OH⁸⁺ at a bond length of 0.6: a two-sided bound from Temple's inequality, and the terms that raise the lower bound

An electron moves around two fixed nuclei on the z axis: A, of charge 8, at z = −0.3, and B, of charge 1, at z = 0.3. Its distances are a from A and b from B. E is the ground-state energy. In atomic units, without the constant Coulomb energy between A and B,
  H = −∇²/2 + V, with V = −8/a − 1/b.
The task is to bound E from both sides, without a basis set. Proved bounds are rounded outwards at each step, starting from unrounded values. The window and the final percentages come from the printed energies, and a number after “at most” is rounded up.

The configurations are |a − b| ≤ 0.6 ≤ a + b. Let c = (a² + b² − 0.36)/(2ab), the cosine of the angle between the directions to A and B. The lowest state is unique and has no nodes, so it is a function of a and b. With Δ = ∇²,
  |∇a|² = 1, |∇b|² = 1, ∇a·∇b = c, Δa = 2/a, Δb = 2/b.

Let E₁ be the next level among states of this form, or the start of their continuum if there is none. On these states (H − E)(H − E₁) ≥ 0, as no level lies between. For a trial state with mean ⟨H⟩ < E₁ and variance σ² = ⟨H²⟩ − ⟨H⟩², that gives
  ⟨H⟩ − σ²/(E₁ − ⟨H⟩) ≤ E ≤ ⟨H⟩ (Temple's inequality).
E₁ may be replaced by a proved lower bound that is still above ⟨H⟩, but not by a variational estimate, which is too high. So first bound E₁ from below.

Give the nuclei shares κ₁ and κ₂ of the kinetic energy, with κ₁ + κ₂ = 1. The two parts are hydrogen-like, with levels −32/(κ₁n²) and −1/(2κ₂n²) for n ≥ 1. At the best split, these add up to −(8/n₁ + 1/n₂)²/2. By Weyl's inequality, n₁ = n₂ = 1 bounds the lowest level, and n₁ = 2, n₂ = 1 the second. This proves E₁ ≥ −12.5.

That argument ignores how much the two nuclei's lowest orbitals overlap. The Birman–Schwinger principle uses it. Let T = (k² − ∇²)/2. The eigenvalues of T⁻¹(1/a) are 1/(kn) for n ≥ 1, and the largest belongs to the Sturmian exp(−ka). So in the inner product ⟨f|T|g⟩,
  kT⁻¹(8/a + 1/b) ≤ 9/2 + (8Π₁ + Π₂)/2,
where Π₁ and Π₂ project on the two nuclei's Sturmians. Their overlap is O = (1 + w) exp(−w), with w = 0.6k, so the second largest eigenvalue of 8Π₁ + Π₂ is Λ = 4.5 − √(12.25 + 8O²). At most one level lies below −k²/2 if 9/2 + Λ/2 ≤ k. Iterate, working from unrounded values and rounding k up:
  k | O | Λ | 9/2 + Λ/2
  5 | 0.1991 | 0.9550 | 4.9775
  4.98 | 0.2009 | 0.9542 | 4.9771
The condition holds at k = 4.98, which proves E₁ ≥ −12.5.

The better of these is E₁ ≥ −12.5. Now take ψ = P exp(−S). For any function g,
  H(g exp(−S)) = (Wg + ∇S·∇g − Δg/2) exp(−S), with W = V + ΔS/2 − |∇S|²/2.
The variance is the mean square of Hψ/ψ − ⟨H⟩, the deviation of the local energy. Each round shows how much of it lies in a few regions, but chooses its term by scanning a fixed list of 10 terms for P and 3 for S, with S limited to three terms in all. A constant in a denominator is tried at two values, and the better is used. Terms are ranked by the lower bound that they give. The best term, one of the next four, the one with the lowest ⟨H⟩ and a few drawn at random are shortlisted and optimized more thoroughly, and the best of them is kept. A large variational calculation, which is no part of the proof, is done first to set the regions and the constants, to measure gains and to judge when to stop.
The tables below are only computed. Those of the shortlists use unrounded values, and leave out near-ties with the best. For each state that is kept, P is optimized again after S is rounded, and ⟨H⟩ and σ² are enclosed by quadrature with rigorous error bounds.

Start with S = 8a + 0.05b and P = 1. The local energy is
  W = −0.95/b − 32.00125 − 0.4c,
so its mean and variance follow from those of its terms, which are shown rounded:
  term | mean | covariances with the terms so far
  1/b | 1.67032 | 0.1628
  c | 0.20254 | −0.1642, 0.3091
Then ⟨H⟩ ≈ −33.669070 and σ² ≤ 0.0716. Temple's correction is at most 0.0716/21.1 ≤ 0.00340, which proves −33.67248 ≤ E ≤ −33.66907.

Round 1. Of four regions, which may overlap, those with the most variance are:
  region | probability | share of σ² | mean deviation there
  b < 0.3 | 1% | 56% | −2.1
  a > 0.4 | 5% | 57% | −0.13
  c < −0.7 | 8% | 30% | −0.09
With S = αa + βb, some shortlisted terms for P have these values of ∇S·∇g − Δg/2:
  g = (a + b)³: −3(a + b)²/a − 3(a + b)²/b − 6(1 + c)(a + b) + 3α(1 + c)(a + b)² + 3β(1 + c)(a + b)²
  g = (a − b)³: −3(a − b)²/a + 3(a − b)²/b + 6(a − b)(c − 1) + 3α(1 − c)(a − b)² + 3β(a − b)²(c − 1)
With all the parameters optimized again for each shortlisted term:
  term | its coefficient | ⟨H⟩ | σ² | lower bound
  (a − b)² in S | −0.075 | −33.670513 | 0.0241 | −33.67165
  (a + b)³ in P | −0.0071 | −33.669208 | 0.0670 | −33.67238
  (a − b)³ in P | −0.040 | −33.669896 | 0.0451 | −33.67203
Keep (a − b)² in S. Rounded, S = 7.92a + 0.13b − 0.072(a − b)² and P = 1.
Then ⟨H⟩ ≈ −33.670525 and σ² ≤ 0.0240. Temple's correction is at most 0.0240/21.1 ≤ 0.00114, which proves −33.67167 ≤ E ≤ −33.67052.

Round 2. Of four regions, which may overlap, those with the most variance are:
  region | probability | share of σ² | mean deviation there
  b < 0.3 | 1% | 64% | −0.9
  a > 0.4 | 5% | 74% | 0.07
  c < −0.7 | 8% | 16% | 0.01
With S = αa + βb + γ(a − b)², some shortlisted terms for P have these values of ∇S·∇g − Δg/2:
  g = (a − b)⁶: −6(a − b)⁵/a + 6(a − b)⁵/b + 30(a − b)⁴(c − 1) + 6α(1 − c)(a − b)⁵ + 6β(a − b)⁵(c − 1) + 24γ(1 − c)(a − b)⁶
  g = (a − b)³: −3(a − b)²/a + 3(a − b)²/b + 6(a − b)(c − 1) + 3α(1 − c)(a − b)² + 3β(a − b)²(c − 1) + 12γ(1 − c)(a − b)³
  g = a: −1/a + α + 2γ(1 − c)(a − b) + βc
With all the parameters optimized again for each shortlisted term:
  term | its coefficient | ⟨H⟩ | σ² | lower bound
  b(a − b)² in P | −0.082 | −33.670579 | 0.0204 | −33.67154
  (a − b)⁶ in P | −0.052 | −33.670661 | 0.0187 | −33.67154
  (a − b)³ in P | 0.094 | −33.670784 | 0.0115 | −33.67133
  a in P | 0.41 | −33.670657 | 0.0177 | −33.67149
Keep (a − b)³ in P. Rounded, S = 7.87a + 0.18b − 0.2(a − b)² and P = 1 + 0.1(a − b)³.
Then ⟨H⟩ ≈ −33.6707823 and σ² ≤ 0.0117. Temple's correction is at most 0.0117/21.1 ≤ 5.55×10⁻⁴, which proves −33.671338 ≤ E ≤ −33.670782.

Round 3. Of four regions, which may overlap, those with the most variance are:
  region | probability | share of σ² | mean deviation there
  a < 0.06 | 7% | 9% | −0.01
  b < 0.3 | 1% | 27% | 0.02
  a > 0.4 | 5% | 47% | 0.18
With S = αa + βb + γ(a − b)², some shortlisted terms for P have these values of ∇S·∇g − Δg/2:
  g = a²: −3 + 2αa + 4γa(1 − c)(a − b) + 2βac
  g = b: −1/b + β + 2γ(a − b)(c − 1) + αc
With all the parameters optimized again for each shortlisted term:
  term | its coefficient | ⟨H⟩ | σ² | lower bound
  a² in P | −0.057 | −33.6709289 | 0.00666 | −33.671243
  (a − b)⁶ in P | 0.078 | −33.6707903 | 0.00981 | −33.671254
  b in P | 0.54 | −33.6708958 | 0.00635 | −33.671196
Keep b in P, although a² in P gives a lower ⟨H⟩. Rounded, S = 7.83a + 0.64b − 0.26(a − b)² and P = 1 + 0.17(a − b)³ + 0.54b.
Then ⟨H⟩ ≈ −33.6709035 and σ² ≤ 0.00620. Temple's correction is at most 0.00620/21.1 ≤ 2.94×10⁻⁴, which proves −33.671198 ≤ E ≤ −33.670903.

Round 4. Of four regions, which may overlap, those with the most variance are:
  region | probability | share of σ² | mean deviation there
  b < 0.3 | 1% | 38% | 0.30
  a > 0.4 | 5% | 62% | 0.15
  c < −0.7 | 8% | 14% | −0.02
With S = αa + βb + γ(a − b)², some shortlisted terms for P have these values of ∇S·∇g − Δg/2:
  g = b²: −3 + 2βb + 4γb(a − b)(c − 1) + 2αbc
  g = 1/(0.5 + a + b): 1/(a(0.5 + a + b)²) + 1/(b(0.5 + a + b)²) − α(1 + c)/(0.5 + a + b)² − β(1 + c)/(0.5 + a + b)² − 2(1 + c)/(0.5 + a + b)³
  g = ab: −a/b − b/a − c + αb + βa + 2γa(a − b)(c − 1) + 2γb(1 − c)(a − b) + αac + βbc
With all the parameters optimized again for each shortlisted term:
  term | its coefficient | ⟨H⟩ | σ² | lower bound
  (a − b)⁶ in P | 0.099 | −33.6709242 | 0.00408 | −33.671117
  b² in P | 0.72 | −33.6709566 | 0.00291 | −33.671094
  1/(0.5 + a + b) in P | −0.031 | −33.6709700 | 0.00433 | −33.671175
  b(a − b)² in P | 0.078 | −33.6709339 | 0.00511 | −33.671175
  ab in P | −0.10 | −33.6709664 | 0.00430 | −33.671169
Keep b² in P, although 1/(0.5 + a + b) in P gives a lower ⟨H⟩. Rounded, S = 7.86a + 1.2b − 0.22(a − b)² and P = 1 + 0.205(a − b)³ + 0.93b + 0.72b².
Then ⟨H⟩ ≈ −33.6709581 and σ² ≤ 0.00290. Temple's correction is at most 0.00290/21.1 ≤ 1.38×10⁻⁴, which proves −33.671097 ≤ E ≤ −33.670958.
The last table's best bound is within the search's tolerance of the large calculation's E, so stop here.

The window is 1.4×10⁻⁴ wide, at most 4.2×10⁻⁶ of the binding energy below the continuum at 0. The large variational calculation gives E ≈ −33.671026 and E₁ ≤ −10.1 (computed). So 51% of the window lies below E, and a better bound on E₁ could cut Temple's correction by at most 11%.